Sharing out the kinetic energy in LiH₇⁹⁺ as a piece of the face-centred cubic lattice

Nuclei 1–8, of charges 1, 1, 1, 1, 1, 1, 1, 3, are fixed at (0,2,1), (1,2,0), (1,3,1), (2,0,1), (2,1,2), (2,2,1), (3,1,1) and (3,3,1), in units of 0.5/√2. An electron in ℝ³, at distances r₁, …, r₈ from them, has H = −½Δ − 1/r₁ − … − 1/r₇ − 3/r₈ in atomic units. How well do fragments of fewer than 8 nuclei bound its ground energy E from below?

Bounds are rounded outwards (lower ones down, upper ones up). Gaps, and the percentages of them closed, come from the printed bounds.

The point group C₂ makes the sites within {1,4}, {2,5} and {3,7} equivalent. The distances are
site | to 1 | to 2 | to 3 | to 4 | to 5 | to 6 | to 7 | to 8
1 | 0 | 0.5 | 0.5 | 1 | 0.866 | 0.707 | 1.12 | 1.12
2 | 0.5 | 0 | 0.5 | 0.866 | 0.866 | 0.5 | 0.866 | 0.866
3 | 0.5 | 0.5 | 0 | 1.12 | 0.866 | 0.5 | 1 | 0.707
6 | 0.707 | 0.5 | 0.5 | 0.707 | 0.5 | 0 | 0.5 | 0.5
8 | 1.12 | 0.866 | 0.707 | 1.12 | 0.866 | 0.5 | 0.707 | 0

If H is an average of Hamiltonians with charges on fewer sites, E is at least the average of their ground energies, since H's ground state is a trial state for each of these fragments. If each fragment's weight is shared among its images under C₂, it's enough to match the total charges 2 on {1,4}, 2 on {2,5}, 2 on {3,7}, 1 on {6} and 3 on {8}. Single atoms do best with charge 10 each and the weights 1/5, 1/5, 1/5, 1/10 and 3/10, which gives E ≥ −50. For more sites, a search with linear programs picks weights, and charges in steps of 0.5. Beyond pairs it skips some sets of sites, favouring the most spread out. Pairs are certified in spheroidal coordinates, larger fragments by Birman–Schwinger.

With nearest-neighbour pairs:
−½Δ − 6/r₁ − 6/r₂ (sites 0.5 apart) ≥ −32.80, weight 1/6
−½Δ − 6/r₁ − 6/r₃ (sites 0.5 apart) ≥ −32.80, weight 1/6
−½Δ − 6/r₂ − 6/r₃ (sites 0.5 apart) ≥ −32.80, weight 1/6
−½Δ − 2/r₆ − 6/r₈ (sites 0.5 apart) ≥ −22.09, weight 1/2
The charges add up: (1/6)(6) + (1/6)(6) = 2 on {1,4}; (1/6)(6) + (1/6)(6) = 2 on {2,5}; (1/6)(6) + (1/6)(6) = 2 on {3,7}; (1/2)(2) = 1 on {6}; (1/2)(6) = 3 on {8}. So E ≥ −(1/6)(32.80) − (1/6)(32.80) − (1/6)(32.80) − (1/2)(22.09) ≥ −27.45.

With all pairs:
−½Δ − 5/r₁ − 5/r₆ (sites 0.707 apart) ≥ −21.07, weight 1/5
−½Δ − 5/r₁ − 5/r₈ (sites 1.12 apart) ≥ −17.38, weight 1/5
−½Δ − 5/r₂ − 5/r₈ (sites 0.866 apart) ≥ −19.22, weight 2/5
−½Δ − 5/r₃ − 5/r₇ (sites 1 apart) ≥ −18.12, weight 1/5
The charges add up: (1/5)(5) + (1/5)(5) = 2 on {1,4}; (2/5)(5) = 2 on {2,5}; (1/5)(10) = 2 on {3,7}; (1/5)(5) = 1 on {6}; (1/5)(5) + (2/5)(5) = 3 on {8}. So E ≥ −(1/5)(21.07) − (1/5)(17.38) − (2/5)(19.22) − (1/5)(18.12) ≥ −19.01.

With triples:
−½Δ − 3.5/r₁ − 3/r₆ − 3/r₇ (sites 0.707, 1.12, 0.5 apart) ≥ −15.74, weight 1/26
−½Δ − 3/r₁ − 3/r₆ − 2.5/r₈ (sites 0.707, 1.12, 0.5 apart) ≥ −13.80, weight 11/91
−½Δ − 3.5/r₁ − 3/r₆ − 3/r₈ ≥ −15.74, weight 95/546
−½Δ − 4/r₁ − 3.5/r₇ − 3.5/r₈ (sites 1.12, 1.12, 0.707 apart) ≥ −16.18, weight 61/273
−½Δ − 3.5/r₂ − 3.5/r₅ − 3.5/r₈ (sites 0.866, 0.866, 0.866 apart) ≥ −16.12, weight 2/7
−½Δ − 3.5/r₃ − 3.5/r₇ − 2.5/r₈ (sites 1, 0.707, 0.707 apart) ≥ −14.78, weight 43/273
The charges add up: (1/26)(3.5) + (11/91)(3) + (95/546)(3.5) + (61/273)(4) = 2 on {1,4}; (2/7)(7) = 2 on {2,5}; (1/26)(3) + (61/273)(3.5) + (43/273)(7) = 2 on {3,7}; (1/26)(3) + (11/91)(3) + (95/546)(3) = 1 on {6}; (11/91)(2.5) + (95/546)(3) + (61/273)(3.5) + (2/7)(3.5) + (43/273)(2.5) = 3 on {8}. So E ≥ −(1/26)(15.74) − (11/91)(13.80) − (95/546)(15.74) − (61/273)(16.18) − (2/7)(16.12) − (43/273)(14.78) ≥ −15.57.

With quadruples:
−½Δ − 2.5/r₁ − 2.5/r₄ − 2/r₆ − 3/r₈ (sites 1, 0.707, 1.12, 0.707, 1.12, 0.5 apart) ≥ −14.38, weight 11/49
−½Δ − 2.5/r₁ − 2/r₆ − 1.5/r₇ − 2.5/r₈ (sites 0.707, 1.12, 1.12, 0.5, 0.5, 0.707 apart) ≥ −12.63, weight 2/49
−½Δ − 3/r₁ − 1.5/r₆ − 2/r₇ − 2.5/r₈ ≥ −12.91, weight 2/21
−½Δ − 3/r₁ − 2/r₆ − 2/r₇ − 2.5/r₈ ≥ −14.27, weight 8/49
−½Δ − 2.5/r₂ − 1.5/r₃ − 3/r₅ − 3.5/r₈ (sites 0.5, 0.866, 0.866, 0.866, 0.707, 0.866 apart) ≥ −15.96, weight 44/147
−½Δ − 2/r₂ − 2.5/r₃ − 3/r₇ − 3/r₈ (sites 0.5, 0.866, 0.866, 1, 0.707, 0.707 apart) ≥ −16.15, weight 26/147
The charges add up: (11/49)(5) + (2/49)(2.5) + (2/21)(3) + (8/49)(3) = 2 on {1,4}; (44/147)(5.5) + (26/147)(2) = 2 on {2,5}; (2/49)(1.5) + (2/21)(2) + (8/49)(2) + (44/147)(1.5) + (26/147)(5.5) = 2 on {3,7}; (11/49)(2) + (2/49)(2) + (2/21)(1.5) + (8/49)(2) = 1 on {6}; (11/49)(3) + (2/49)(2.5) + (2/21)(2.5) + (8/49)(2.5) + (44/147)(3.5) + (26/147)(3) = 3 on {8}. So E ≥ −(11/49)(14.38) − (2/49)(12.63) − (2/21)(12.91) − (8/49)(14.27) − (44/147)(15.96) − (26/147)(16.15) ≥ −14.94.

All 8 nuclei together, with 9 Sturmian shells each, give −14.582 ≤ E ≤ −14.542 in 1.9 s. Gaps are measured from −14.542.
fragments | site sets tried | lower | gap/(−E) | previous gap closed | added time
atoms | 5 | −50 | 244% | – | –
nearest-neighbour pairs | 6 | −27.45 | 89% | 64% | 0.7 s
all pairs | 16 | −19.01 | 31% | 65% | 0.4 s
triples | 14 | −15.57 | 7.1% | 77% | 14 s
quadruples | 13 | −14.94 | 2.7% | 61% | 40 s

By weight, the chosen pairs are 0.912 apart, against 0.745 over all 28 pairs. Searching again without one pair and its equivalents takes −19.01 to −19.60 for {1,8}, −19.58 for {3,7}, −19.39 for {2,8} and −19.36 for {1,6}. The pair bound lets each fragment choose its own state, with these uncertified moments:
state | ⟨−½Δ⟩ | ⟨1/r⟩ at 1,4 | ⟨1/r⟩ at 2,5 | ⟨1/r⟩ at 3,7 | ⟨1/r⟩ at 6 | ⟨1/r⟩ at 8
{1,6}, charges 5, 5 | 11.2 | 3.23 | – | – | 3.23 | –
{1,8}, charges 5, 5 | 11.3 | 2.87 | – | – | – | 2.87
{2,8}, charges 5, 5 | 10.9 | – | 3.01 | – | – | 3.01
{3,7}, charges 5, 5 | 11.0 | – | – | 2.91 | – | –
all 8 | 4.8 | 1.24 | 1.62 | 1.75 | 2.58 | 2.51
On average they pay 11.1 of kinetic energy for 30.1 of attraction, where the real state pays 4.8 for 19.3.